A ladder of bounds on the lowest ¹Σ⁺, ³Σ⁺ and ³Π levels of Li₂⁴⁺ beside a charge −1 (line, R = 0.6 bohr)

Two electrons move in the continuum around fixed point charges: Li(1), Li(2) and X lie on a line in that order, with spacing R, where R = 0.6. In atomic units Ĥ = h₁ + h₂ + 1/r₁₂, with h = −∇²/2 − 3/r_Li(1) − 3/r_Li(2) + 1/r_X. Energies omit the Coulomb energy among the centres, −3/0.6 + 9/0.6 − 3/1.2 = 7.5. The point group is C∞v, of whose rotations about the z axis only multiples of 45° are used to sort the states. In each of the sectors ¹Σ⁺ (totally symmetric), ³Σ⁺ and ³Π (transforming like x), the levels are E₀ ≤ E₁ ≤ …, with each multiplet counted once. Enclose E₀.

Bounds are rounded outwards (lower ones and ρ down, upper ones up). Percentage gaps come from the printed numbers.

The simplest bound drops the negative charge, which only repels the electrons, and unites the other centres. With the hydrogen-like g_A = −∇²/2 − 6/r_A, h ≥ (1/2)g_Li(1) + (1/2)g_Li(2), so dropping the electrons' own repulsion and filling each g's shells gives at least −36 for singlets (1s²) and −22.5 for triplets (1s 2s). The states of h below −1.12 are counted by the eigenvalues above 1 of its Birman–Schwinger kernel. Expanding that in 1518 Sturmians, with a bound on the rest, shows that eigenvalue number 15 is at most 0.91, so there are only 14: 6×σ + 3×π + δ. Gaussian orbitals |i⟩ approximate those, and 6×σ + 3×π + δ more, marked °, allow for correlation. Bounds on their residuals prove h ≥ Σ eᵢ|i⟩⟨i| − 1.12(1 − P), where P projects on all 28. These are the main ones used below, with their radius about the centre of |charge|, their mean inverse distance from each kind of centre (which shows where they sit) and their e:

orbital | √⟨r²⟩ | ⟨1/r_Li(1)⟩ | ⟨1/r_Li(2)⟩ | ⟨1/r_X⟩ | e
1σ | 0.524 | 2.86 | 2.52 | 1.09 | −9.280
2σ | 0.784 | 2.02 | 2.24 | 1.22 | −4.601
1π | 1.14 | 1.16 | 1.10 | 0.79 | −3.115
3σ | 1.58 | 1.00 | 0.82 | 0.67 | −2.621
4σ | 2.2 | 0.68 | 0.73 | 0.54 | −1.700
2π | 2.3 | 0.58 | 0.58 | 0.51 | −1.436
3π | 2.6 | 0.53 | 0.51 | 0.48 | −1.361
5σ | 2.3 | 0.54 | 0.56 | 0.64 | −1.351
4π° | 2.4 | 0.72 | 0.72 | 0.58 | −0.486

¹Σ⁺ has 12·13/2 (σ⊗σ) + 6·7/2 (π⊗π) + 2·3/2 (δ⊗δ) = 102 configurations. ³Σ⁺ has 12·11/2 (σ⊗σ) + 6·5/2 (π⊗π) + 2·1/2 (δ⊗δ) = 82 configurations. ³Π has 12·6 (σ⊗π) + 6·2 (π⊗δ) = 84 configurations. Without repulsion a configuration has its bare energy, the sum of its e. A state with an electron outside P is only known to lie above −9.280 − 1.12 = −10.400, a ceiling on every bound from these orbitals. Bazley's projection restores part of the repulsion: by Cauchy–Schwarz, 1/r₁₂ is at least the operator that is (Q r₁₂ Q)⁻¹ on a set Q of configurations and 0 elsewhere, so that replacement lowers every level.

Alone in Q, a configuration is lifted by 1/⟨r₁₂⟩, which is less than its true ⟨1/r₁₂⟩, while the others stay at their bare energies. The lowest few are:

sector | configuration | bare | ⟨r₁₂⟩ | bare + 1/⟨r₁₂⟩ | ⟨1/r₁₂⟩
¹Σ⁺ | (1σ)² | −9.280 − 9.280 = −18.560 | 0.6300 | −16.97 | 2.09
¹Σ⁺ | 1σ 2σ | −9.280 − 4.601 = −13.881 | 0.6921 | −12.44 | 2.01
¹Σ⁺ | 1σ 3σ | −9.280 − 2.621 = −11.901 | 1.499 | −11.23 | 0.919
¹Σ⁺ | 1σ 4σ | −9.280 − 1.700 = −10.980 | 2.050 | −10.49 | 0.666
³Σ⁺ | 1σ 2σ | −9.280 − 4.601 = −13.881 | 0.9444 | −12.82 | 1.24
³Σ⁺ | 1σ 3σ | −9.280 − 2.621 = −11.901 | 1.523 | −11.24 | 0.767
³Σ⁺ | 1σ 4σ | −9.280 − 1.700 = −10.980 | 2.060 | −10.49 | 0.593
³Σ⁺ | 1σ 5σ | −9.280 − 1.351 = −10.631 | 2.228 | −10.18 | 0.536
³Π | 1σ 1π | −9.280 − 3.115 = −12.395 | 1.177 | −11.55 | 1.01
³Π | 1σ 2π | −9.280 − 1.436 = −10.716 | 2.157 | −10.25 | 0.565
³Π | 1σ 3π | −9.280 − 1.361 = −10.641 | 2.509 | −10.24 | 0.499
³Π | 1σ 4π° | −9.280 − 0.486 = −9.766 | 2.146 | −9.30 | 0.682

With Q made of all configurations of the lowest orbitals (17 s in all), each sector's first two levels are bounded as follows:

orbitals | size of Q in ¹Σ⁺ | E₀ ≥ | E₁ ≥ | size of Q in ³Σ⁺ | E₀ ≥ | E₁ ≥ | size of Q in ³Π | E₀ ≥ | E₁ ≥
1 | 1 | −16.973 | −13.881 | 0 | −13.881 | −11.901 | 0 | −12.395 | −10.716
2 | 3 | −16.935 | −12.436 | 1 | −12.823 | −11.901 | 0 | −12.395 | −10.716
4 | 4 | −16.925 | −12.436 | 1 | −12.823 | −11.901 | 2 | −11.546 | −10.716
5 | 7 | −16.892 | −12.433 | 3 | −12.807 | −11.243 | 3 | −11.537 | −10.716
8 | 13 | −16.885 | −12.395 | 7 | −12.795 | −11.239 | 8 | −11.529 | −10.641
14 | 28 | −16.874 | −12.390 | 18 | −12.789 | −11.222 | 21 | −11.511 | ceiling
21 | 58 | −16.818 | −12.312 | 43 | −12.753 | −11.192 | 44 | −11.478 | ceiling
28 | 102 | −16.667 | −12.171 | 82 | −12.694 | −11.175 | 84 | −11.445 | ceiling

For a normalized ψ of K symmetrized correlated Gaussians, λ = ⟨Ĥ⟩ is an upper bound and r = (Ĥ − λ)ψ is the residual. If λ < ρ ≤ E₁, then (Ĥ − E₀)(Ĥ − ρ) ≥ 0, which gives Temple's E₀ ≥ λ − ‖r‖²/(ρ − λ). Even with half its kinetic energy, h is certified to stay above −14.4. So with T the electrons' kinetic energy and any s > 0, Ĥ + c ≥ (T + s)/2 for c = 28.8 + s/2. Dividing the product by Ĥ + c discounts the residual's short wavelengths, and gives the weighted bound E₀ ≥ λ − μ(ρ + c)/(ρ − λ) for a certified μ ≥ 2⟨r|(T + s)⁻¹|r⟩. Both norms are rounded up far enough to cover the rounding of λ.

¹Σ⁺ has ρ = −12.171, s = 5 and c = 31.3:

K | λ | ‖r‖² | μ | Temple's bound | weighted bound | seconds
4 | −16.396 | 47.7 | 0.373 | −27.7 | −18.085 | 0.2
8 | −16.520 | 25.3 | 0.108 | −22.34 | −16.996 | 0.4
16 | −16.562 | 17.3 | 0.0261 | −20.51 | −16.676 | 1.1
32 | −16.5717 | 7.13 | 0.00347 | −18.20 | −16.5868 | 2.0
64 | −16.57302 | 2.89 | 0.000415 | −17.230 | −16.57483 | 5.1
128 | −16.573152 | 1.39 | 3.03×10⁻⁵ | −16.889 | −16.573284 | 15
256 | −16.5731616 | 0.528 | 3.54×10⁻⁶ | −16.694 | −16.5731770 | 52

In the last row ρ − λ = 4.4021616, so the weighted bound subtracts 3.54×10⁻⁶·19.129/4.4021616 ≤ 0.0000154.

³Σ⁺ has ρ = −11.175, s = 5 and c = 31.3:

K | λ | ‖r‖² | μ | Temple's bound | weighted bound | seconds
4 | −12.310 | 55.2 | 0.673 | −61.0 | −24.244 | 0.2
8 | −12.548 | 38.1 | 0.249 | −40.3 | −16.198 | 0.5
16 | −12.648 | 21.9 | 0.0606 | −27.6 | −13.476 | 1.2
32 | −12.673 | 12.4 | 0.0110 | −20.96 | −12.821 | 2.7
64 | −12.6772 | 4.98 | 0.00122 | −16.00 | −12.6936 | 5.8
128 | −12.67758 | 1.74 | 0.000288 | −13.84 | −12.68144 | 14
256 | −12.677667 | 1.38 | 3.68×10⁻⁵ | −13.597 | −12.678160 | 48

In the last row ρ − λ = 1.502667, so the weighted bound subtracts 3.68×10⁻⁵·20.125/1.502667 ≤ 0.000493.

³Π has ρ = −10.4, s = 10 and c = 33.8 (its Gaussians also reach ³Φ, which Bazley's bound puts above −10.400):

K | λ | ‖r‖² | μ | Temple's bound | weighted bound | seconds
4 | −11.265 | 31.5 | 0.313 | −47.7 | −19.733 | 0.3
8 | −11.395 | 18.0 | 0.0746 | −29.5 | −13.150 | 0.7
16 | −11.428 | 8.89 | 0.0126 | −20.08 | −11.715 | 1.5
32 | −11.4334 | 4.18 | 0.00198 | −15.48 | −11.4783 | 3.4
64 | −11.43427 | 1.78 | 0.000298 | −13.16 | −11.44102 | 8.2
128 | −11.43437 | 0.867 | 6.39×10⁻⁵ | −12.273 | −11.43582 | 25
256 | −11.434392 | 0.556 | 1.63×10⁻⁵ | −11.972 | −11.434761 | 85

In the last row ρ − λ = 1.034392, so the weighted bound subtracts 1.63×10⁻⁵·23.4/1.034392 ≤ 0.000369.

Here are the lower bounds together. In brackets is each one's gap to the best upper bound, relative to the ionization energy (the ion's ground energy, from a separate trial function, less this level's upper bound: −9.279 + 16.573 = 7.294 for ¹Σ⁺, −9.279 + 12.677 = 3.398 for ³Σ⁺, −9.279 + 11.434 = 2.155 for ³Π).

method | ¹Σ⁺ | ³Σ⁺ | ³Π
united positive centres | −36 (266%) | −22.5 (289%) | −22.5 (513%)
bare | −18.560 (27%) | −13.881 (35%) | −12.395 (45%)
Bazley, one configuration | −16.973 (5.5%) | −12.823 (4.3%) | −11.546 (5.2%)
Bazley, 28 orbitals | −16.667 (1.3%) | −12.694 (0.48%) | −11.445 (0.49%)
Temple | −16.694 (1.7%) | −13.597 (27%) | −11.972 (25%)
weighted | −16.5731770 (0.00021%) | −12.678160 (0.015%) | −11.434761 (0.017%)
E₀ ∈ | [−16.5731770, −16.5731616] | [−12.678160, −12.677667] | [−11.434761, −11.434392]

³Σ⁺ − ¹Σ⁺ is in [3.8950016, 3.8955100], and the first row whose bound on ³Σ⁺ proves that order is "bare". ³Π − ¹Σ⁺ is in [5.1384006, 5.1387850], and the first row whose bound on ³Π proves that order is "bare". The lowest triplet is ³Σ⁺, as the same methods give ³Π ≥ −11.434761 and at least −10.400 in every other sector. The last trial functions have these means, which are not bounds (Σ runs over the electrons, and equivalent centres are averaged):

state | kinetic energy | r₁₂ | 1/r₁₂ | Σ1/r_Li(1) | Σ1/r_Li(2) | Σ1/r_X
¹Σ⁺ | 10.520 | 0.687 | 1.885 | 5.477 | 4.907 | 2.175
³Σ⁺ | 11.768 | 1.00 | 1.166 | 4.695 | 4.602 | 2.278
³Π | 7.886 | 1.32 | 0.906 | 3.863 | 3.489 | 1.827